Testing the largest local energy for a quadratic-plus-sextic potential in two dimensions

A particle in two dimensions has H = −∇² + V with V = 2r⁶ + r²/4 (ħ²/2m = 1). E₀ is its lowest energy with angular momentum ℓ = 1. Writing ψ = re^(iθ)f(r) makes f a radial function in 4 dimensions, with ∇²f = f″ + 3f′/r and weight r³. Let φ > 0 stand for f and have −φ′/φ = W, where W = −4r³. Prove or refute the claim E₀ ≤ sup Hφ/φ.

Bounds are rounded outwards (lower ones down, upper ones up). Gaps and percentages come from the rounded numbers as printed.

The local energy is U = Hφ/φ = V + div W − W², where div W = W′ + 3W/r. Here
  div W = −24r² and W² = 16r⁶
  U = −14r⁶ − 95r²/4
  −U = 14r⁶ + 95r²/4 ≥ 0
so sup U ≤ 0. That would bound E₀ if φ were a trial state, but it is not normalizable.

The other half of Barta's inequality, E₀ ≥ inf U, holds for any other W too, and needs no decay. With W = ar, U = 2r⁶ + (1/4 − a²)r² + 4a, and inf U is largest near a = 2.24. For W = 2r,
  div W = 8 and W² = 4r²
  U = 2r⁶ − 15r²/4 + 8
  U − 6 = 2r⁶ − 15r²/4 + 2 = 2r²(r² − 3/4)² + 3(r² − 13/16)² + 5/256 ≥ 0
so E₀ ≥ 6. That exceeds 0, so the claim is false.

Upper bound. The state f = e^(−ar²/2) has ⟨rⁿ⁺²⟩/⟨rⁿ⟩ = (n + 4)/(2a), and kinetic energy 2a. So ⟨H⟩ = 2a + 48/a³ + 1/(2a), which has a minimum near a = 2.93, and a = 3 gives E₀ ≤ 6 + 16/9 + 1/6 = 143/18 < 7.95.

So 6.00 ≤ E₀ ≤ 7.95, a gap of 25% of the height above the bottom of the well. Numerically (uncertified) E₀ ≈ 7.673. On the same scale the lower bound misses it by 22%, and the upper by 3.6%.